Ground-state bootstrap of three planar rotors with ferromagnetic coupling

The angles φⱼ have period 2π, and nⱼ = −i ∂/∂φⱼ has no cut-off. H = n₁² + n₂² + n₃² + V, with
  V = 2 cos φ₁ + 2 cos φ₂ + 2 cos φ₃ − 6 cos(φ₁ − φ₃) − 6 cos(φ₁ − φ₂).
Bound the ground energy E₀ on both sides.

Bounds, including derived ones, are rounded outwards (lower ones down, upper ones up). Gaps and growth factors come from the printed numbers.

The ground state is invariant under (φ₁, φ₂, φ₃) → (−φ₁, −φ₂, −φ₃) and (φ₂, φ₃) → (φ₃, φ₂). For an angle θ, write i[H, θ] = 2κm with [θ, m] = i, and V′ = i[m, V]. The stationarity of m sin tθ is the recursion 2κt⟨m cos tθ m⟩ = ⟨V′ sin tθ⟩ − ½κt³⟨cos tθ⟩. For instance, at t = 1:
  θ = φ₁: κ = 1, m = n₁, V′ = −2 sin φ₁ + 6 sin(φ₁ − φ₃) + 6 sin(φ₁ − φ₂)
    ⟨m cos θ m⟩ = −0.5 − 0.25⟨cos φ₁⟩ + 1.5⟨cos φ₂⟩ + 1.5⟨cos φ₃⟩ + 0.5⟨cos 2φ₁⟩ − 1.5⟨cos(2φ₁ − φ₃)⟩ − 1.5⟨cos(2φ₁ − φ₂)⟩
  θ = φ₁ − φ₃: κ = 2, m = 0.5n₁ − 0.5n₃, V′ = −sin φ₁ + sin φ₃ + 6 sin(φ₁ − φ₃) + 3 sin(φ₁ − φ₂)
    ⟨m cos θ m⟩ = 0.75 − 0.125⟨cos φ₁⟩ − 0.125⟨cos φ₃⟩ − 0.25⟨cos(φ₁ − φ₃)⟩ + 0.375⟨cos(φ₂ − φ₃)⟩ + 0.125⟨cos(2φ₁ − φ₃)⟩ + 0.125⟨cos(φ₁ − 2φ₃)⟩ − 0.75⟨cos(2φ₁ − 2φ₃)⟩ − 0.375⟨cos(2φ₁ − φ₂ − φ₃)⟩
  θ = φ₂: κ = 1, m = n₂, V′ = −2 sin φ₂ − 6 sin(φ₁ − φ₂)
    ⟨m cos θ m⟩ = −0.5 + 1.5⟨cos φ₁⟩ − 0.25⟨cos φ₂⟩ + 0.5⟨cos 2φ₂⟩ − 1.5⟨cos(φ₁ − 2φ₂)⟩

For a real periodic F, H is the local energy ε = (H exp F)/exp F plus a positive form in the operators ∂ⱼ − ∂ⱼF. Take
  F = −cos φ₁ − 0.9 cos φ₂ − 0.9 cos φ₃ + 0.7 cos(φ₁ − φ₃) + 0.7 cos(φ₁ − φ₂)
  ∂₁F = sin φ₁ − 0.7 sin(φ₁ − φ₃) − 0.7 sin(φ₁ − φ₂)
  ∂₂F = 0.9 sin φ₂ + 0.7 sin(φ₁ − φ₂)
  ∂₃F = 0.9 sin φ₃ + 0.7 sin(φ₁ − φ₃)
  ε = −2.29 + 2.26 cos φ₁ + 1.8 cos φ₂ + 1.8 cos φ₃ + 0.5 cos 2φ₁ − 4.6 cos(φ₁ − φ₃) − 4.6 cos(φ₁ − φ₂) + 0.405 cos 2φ₂ − 0.49 cos(φ₂ − φ₃) + 0.405 cos 2φ₃ − 0.7 cos(2φ₁ − φ₃) − 0.7 cos(2φ₁ − φ₂) − 0.63 cos(φ₁ − 2φ₃) − 0.63 cos(φ₁ − 2φ₂) + 0.49 cos(2φ₁ − 2φ₃) + 0.49 cos(2φ₁ − φ₂ − φ₃) + 0.49 cos(2φ₁ − 2φ₂)
A sum of squares proves ε ≥ −12.87, so E₀ ≥ −12.87.

At level L, an operator O combines products of up to L of V's exponentials, and of up to L − 1 with one nⱼ. Every state has ⟨O†O⟩ ≥ 0, and the ground state is stationary and has ⟨O†[H, O]⟩ ≥ 0 too. The least and greatest ⟨H⟩ that they allow bound E₀, by exactly checked semidefinite duals. The gap is from the lower bound to the best trial energy, relative to the zero-point energy, E₀ − min V ≈ 5.88.

L | operators | lower, from ⟨O†O⟩ alone | lower | upper | gap | seconds
1 | 14 | −12.52 | −12.47 | none | 0.060 | 0.1
2 | 78 | −12.129 | −12.1177 | −11.22 | 3.6×10⁻⁴ | 4

Trial states give E₀ ≤ −11.69 (a product state) and E₀ ≤ −12.1156 (all |nⱼ| ≤ 9). With constraints left out at level 2:

restriction | lower | distance from the best trial energy grows by
no exponential multiplies an nⱼ | −12.175 | ×28
only multiples of one term's angle | −12.1199 | ×2.0
⟨O†[H, O]⟩ ≥ 0 only at level 1, stationarity kept | −12.128 | ×5.9
no new operator uses φ₁ | −12.1197 | ×2.0
no new operator uses φ₂ or φ₃ | −12.1234 | ×3.7

The constraints bound other means too. The last two columns are uncertified.

mean of | certified at level 2, with ⟨H⟩ ≤ the trial energy | an optimum of ⟨O†O⟩ ≥ 0 at level 1 | product state
cos(φ₁ − φ₂) | [0.81876, 0.81929] | 0.82 | 0.78
cos φ₁ | [−0.86215, −0.86138] | −0.86 | −0.90
cos φ₂ | [−0.84046, −0.83958] | −0.83 | −0.87
n₁² | [1.1072, 1.1099] | 0.98 | 1.18
n₁n₂ | [−0.3242, −0.3226] | −0.30 | 0 within 10⁻⁴
n₃² | [0.8423, 0.8459] | 0.71 | 0.90

O = −sin φ₁ − 0.9 sin φ₂ − 0.9 sin φ₃ has zero mean, ⟨O[H, O]⟩ ≤ 1.992 and ⟨O²⟩ ≥ 1.03, so E₁ − E₀ ≤ 1.934 (diagonalization gives 1.838). The harmonic approximation min V + ½Σω, with min V ≈ −18 and ω ≈ 2, 4, 6.32, gives −11.84, which is provably too high.